Bounds on ground-state correlations in the infinite-U Hubbard model on the zigzag ladder at n = 1/3

Spin-½ electrons move on an infinite one-dimensional lattice, and the operators c are projected so that no site is doubly occupied. The bonds are of two types:
  α (first neighbours): j–(j+1)
  β (second neighbours): j–(j+2)
Each site has four bonds.

  H = −Σ_bonds t T_ij,

with T_ij = Σ_σ (c†_iσ c_jσ + h.c.) and n_i = n_i↑ + n_i↓. Here t = −1. There are n = 1/3 electrons per site, and e is the ground-state energy per site. What can be proved about ⟨S_0·S_2⟩ and ⟨T_01⟩, with S_i the spin at i, and about other local means, in any ground state averaged over the translations and point symmetries of H?

Bounds and proved ranges are rounded outwards (lower ends down, upper ends up), and a tiny safety margin can shift even round values. Percentages and ratios come from the printed numbers.

Averaging also over spin rotations changes none of the means bounded here. The state's expectation values (moments) have the given density, and obey four more kinds of constraint. Minimizing and maximizing a mean over all symmetric moments that do so is a semidefinite program, whose dual certifies the range.

Positivity: ⟨O†O⟩ ≥ 0 for every O on one bond, and for all linear combinations of the following. Operators are taken from windows: those of radius 0 to 4, counted in bonds, around the sites 0 1 hold 2, 6, 10, 14 and 18 sites. The largest supplies c_i. That of radius 1 supplies S_i; n_i; c†_i c_j; c_i c_j; ñ_i c_j; S_i c_j; S_i S_j; S_i c_l; ñ_i c_l. Here a pair i, j is a bond; l is two bonds from i; ñ_i = n_i − 2/3. Adjoints and all spin components are included. Positivity is also imposed for all O on the sites 0 1 2 3 4. These involve 540 moments and give e ≥ −0.6873.

Energy: a ground state lies below every trial state. Uncorrelated sites, filled at random, have energy 0. A Fermi sea with one fixed spin direction on each site (a net spin of 0.17 per site) gives e ≤ −0.6432. Matrix-product states of bond dimension 16, 40 and 100 give e ≤ −0.6402, −0.6426 and −0.6431, the last with Sᶻ = 1/6 per cell. So the moments' energy is held below −0.6432.

Stationarity: ⟨[H, O]⟩ = 0 for every number-conserving O. A search among O of low degree gave eight independent equations with no new moments.

Stability: the state is a ground state of H − μN for some chemical potential μ, so ⟨O†[H − μN, O]⟩ ≥ 0. This is imposed for linear combinations of one-site operators from the window of radius 1. Since μ is unknown, they have to conserve N. For Hermitian O it is the sum rule ⟨[O, [H, O]]⟩ ≥ 0:
  O = n_0 gives −2⟨T_01⟩ − 2⟨T_02⟩ ≥ 0.

The table has the proved ranges as constraints are added, and then as some are weakened again.
constraints | ⟨S_0·S_2⟩ | ⟨T_01⟩ | seconds
single bonds and energy | −0.251 to 0.084 | −0.667 to 0.024 | <0.1
positivity and energy | −0.035 to 0.027 | −0.303 to −0.045 | 4
+ stationarity | −0.034 to 0.025 | −0.303 to −0.046 | 4
+ stability | −0.034 to 0.025 | −0.303 to −0.046 | 4
no energy ceiling | −0.167 to 0.084 | −0.514 to 0.091 | 3
no energy ceiling and no stability | −0.167 to 0.084 | −0.561 to 0.564 | 3
For ⟨S_0·S_2⟩, stationarity narrows the range by 4.8%. With no ceiling it is 4.3 times as wide. For ⟨T_01⟩, stationarity narrows the range hardly at all. With no ceiling it is 2.4 times as wide, and there stability cuts 46% of the range.

With all constraints, the proved ranges are these, beside uncertified values.
mean | bonds apart | proved range | best trial state
⟨T_01⟩ | 1 | −0.303 to −0.046 | −0.184
⟨T_02⟩ | 1 | −0.598 to −0.340 | −0.459
⟨T_03⟩ | 2 | 0.106 to 0.531 | 0.327
⟨T_04⟩ | 2 | −0.158 to 0.452 | 0.107
⟨T_05⟩ | 3 | −0.475 to −0.042 | −0.127
⟨S_0·S_2⟩ | 1 | −0.034 to 0.025 | 0.015
⟨S_0·S_1⟩ | 1 | −0.067 to 0.035 | 0.026
⟨S_0·S_3⟩ | 2 | −0.083 to 0.036 | 0.021
⟨S_0·S_4⟩ | 2 | −0.093 to 0.048 | 0.027
⟨S_0·S_5⟩ | 3 | −0.166 to 0.134 | 0.027
⟨n_0 n_1⟩ | 1 | 0.063 to 0.142 | 0.103
⟨n_0 n_2⟩ | 1 | 0.008 to 0.099 | 0.058
⟨n_0 n_3⟩ | 2 | 0.014 to 0.150 | 0.084
⟨n_0 n_4⟩ | 2 | 0.013 to 0.195 | 0.108
⟨n_0 n_5⟩ | 3 | 0.000 to 0.221 | 0.107

The sign of the spin correlation is left open for ⟨S_0·S_2⟩, ⟨S_0·S_1⟩, ⟨S_0·S_3⟩, ⟨S_0·S_4⟩ and ⟨S_0·S_5⟩. The energy itself is known to 6.9% of the 0.6432 gained over the uncorrelated sites: −0.6873 ≤ e ≤ −0.6432.